The saturation field of a Heisenberg magnet on the complete bipartite graph of 3 + 3 sites

Site i has spin sᵢ and spin vector Sᵢ (ħ = 1). When −BΣᵢ Sᵢᶻ is added, the fully polarized state is a ground state exactly when B ≥ B*. Enclose B* for
  (a) H = S₁·S₄ + 2S₁·S₅ + 2S₁·S₆ + 2S₂·S₄ + S₂·S₅ + 2S₂·S₆ + 2S₃·S₄ + 2S₃·S₅ + S₃·S₆, with all spins 3/2
  (b) H = S₁·S₄ + S₁·S₅ + S₁·S₆ + S₂·S₄ + S₂·S₅ + S₂·S₆ + S₃·S₄ + S₃·S₅ + S₃·S₆, with all spins 1/2
  (c) H = S₁·S₄ + S₁·S₅ + S₁·S₆ + S₂·S₄ + S₂·S₅ + S₂·S₆ + S₃·S₄ + S₃·S₅ + S₃·S₆, with all spins 5/2
  (d) H = S₁·S₄ + S₁·S₅ + S₁·S₆ + S₂·S₄ + S₂·S₅ + S₂·S₆ + S₃·S₄ + S₃·S₅ + S₃·S₆, with all spins 2

(a) Put nᵢ = sᵢ − Sᵢᶻ ≥ 0 and let J be the couplings. Counted from the polarized state, the energy is Σ Jnᵢnⱼ + Σ (B − Σⱼ Jsⱼ)nᵢ plus the transverse exchange. With |A|² = A†A, that exchange is the cross part of W/2, where
  W = (1/5)|5S₁⁺ + S₄⁺ + 2S₅⁺ + 2S₆⁺|² + (1/5)|5S₂⁺ + 2S₄⁺ + S₅⁺ + 2S₆⁺|² + (1/5)|5S₃⁺ + 2S₄⁺ + 2S₅⁺ + S₆⁺|² + (4/5)|2S₄⁺ − S₅⁺ − S₆⁺|² + (12/5)|S₅⁺ − S₆⁺|².
The rest of W is Σ κᵢSᵢ⁻Sᵢ⁺, and Sᵢ⁻Sᵢ⁺ = nᵢ(2sᵢ + 1 − nᵢ) ≤ 2sᵢnᵢ. Both W and Σ Jnᵢnⱼ are nonnegative and can be dropped. So no number of flips lowers the energy once B ≥ Σⱼ Jsⱼ + κᵢsᵢ at every site:
site | Σⱼ Jsⱼ | κᵢ | field
1 | 15/2 | 5 | 15
2 | 15/2 | 5 | 15
3 | 15/2 | 5 | 15
4 | 15/2 | 1/5 + 4/5 + 4/5 + 16/5 = 5 | 15
5 | 15/2 | 4/5 + 1/5 + 4/5 + 4/5 + 12/5 = 5 | 15
6 | 15/2 | 4/5 + 4/5 + 1/5 + 4/5 + 12/5 = 5 | 15
So B* ≤ 15.

One magnon, made by Σ uᵢSᵢ⁻, lowers the energy if B < Σ Jsᵢsⱼ(uᵢ − uⱼ)²/Σ sᵢuᵢ². With u = (1, 1, 1, −1, −1, −1),
  B* ≥ [(135/4)·2²]/[9·1²] = 15. The bounds meet, so B* = 15.

(b) Now
  W = (1/3)|3S₁⁺ + S₄⁺ + S₅⁺ + S₆⁺|² + (1/3)|3S₂⁺ + S₄⁺ + S₅⁺ + S₆⁺|² + (1/3)|3S₃⁺ + S₄⁺ + S₅⁺ + S₆⁺|² + (1/2)|2S₄⁺ − S₅⁺ − S₆⁺|² + (3/2)|S₅⁺ − S₆⁺|².
It is enough that B reach these fields:
site | Σⱼ Jsⱼ | κᵢ | field
1 | 3/2 | 3 | 3
2 | 3/2 | 3 | 3
3 | 3/2 | 3 | 3
4 | 3/2 | 1/3 + 1/3 + 1/3 + 2 = 3 | 3
5 | 3/2 | 1/3 + 1/3 + 1/3 + 1/2 + 3/2 = 3 | 3
6 | 3/2 | 1/3 + 1/3 + 1/3 + 1/2 + 3/2 = 3 | 3
So B* ≤ 3.

With u = (1, 1, 1, −1, −1, −1),
  B* ≥ [(9/4)·2²]/[3·1²] = 3. The bounds meet, so B* = 3.

(c) Now
  W = (1/3)|3S₁⁺ + S₄⁺ + S₅⁺ + S₆⁺|² + (1/3)|3S₂⁺ + S₄⁺ + S₅⁺ + S₆⁺|² + (1/3)|3S₃⁺ + S₄⁺ + S₅⁺ + S₆⁺|² + (1/2)|2S₄⁺ − S₅⁺ − S₆⁺|² + (3/2)|S₅⁺ − S₆⁺|².
It is enough that B reach these fields:
site | Σⱼ Jsⱼ | κᵢ | field
1 | 15/2 | 3 | 15
2 | 15/2 | 3 | 15
3 | 15/2 | 3 | 15
4 | 15/2 | 1/3 + 1/3 + 1/3 + 2 = 3 | 15
5 | 15/2 | 1/3 + 1/3 + 1/3 + 1/2 + 3/2 = 3 | 15
6 | 15/2 | 1/3 + 1/3 + 1/3 + 1/2 + 3/2 = 3 | 15
So B* ≤ 15.

With u = (1, 1, 1, −1, −1, −1),
  B* ≥ [(225/4)·2²]/[15·1²] = 15. The bounds meet, so B* = 15.

(d) Now
  W = (1/3)|3S₁⁺ + S₄⁺ + S₅⁺ + S₆⁺|² + (1/3)|3S₂⁺ + S₄⁺ + S₅⁺ + S₆⁺|² + (1/3)|3S₃⁺ + S₄⁺ + S₅⁺ + S₆⁺|² + (1/2)|2S₄⁺ − S₅⁺ − S₆⁺|² + (3/2)|S₅⁺ − S₆⁺|².
It is enough that B reach these fields:
site | Σⱼ Jsⱼ | κᵢ | field
1 | 6 | 3 | 12
2 | 6 | 3 | 12
3 | 6 | 3 | 12
4 | 6 | 1/3 + 1/3 + 1/3 + 2 = 3 | 12
5 | 6 | 1/3 + 1/3 + 1/3 + 1/2 + 3/2 = 3 | 12
6 | 6 | 1/3 + 1/3 + 1/3 + 1/2 + 3/2 = 3 | 12
So B* ≤ 12.

With u = (1, 1, 1, −1, −1, −1),
  B* ≥ [36·2²]/[12·1²] = 12. The bounds meet, so B* = 12.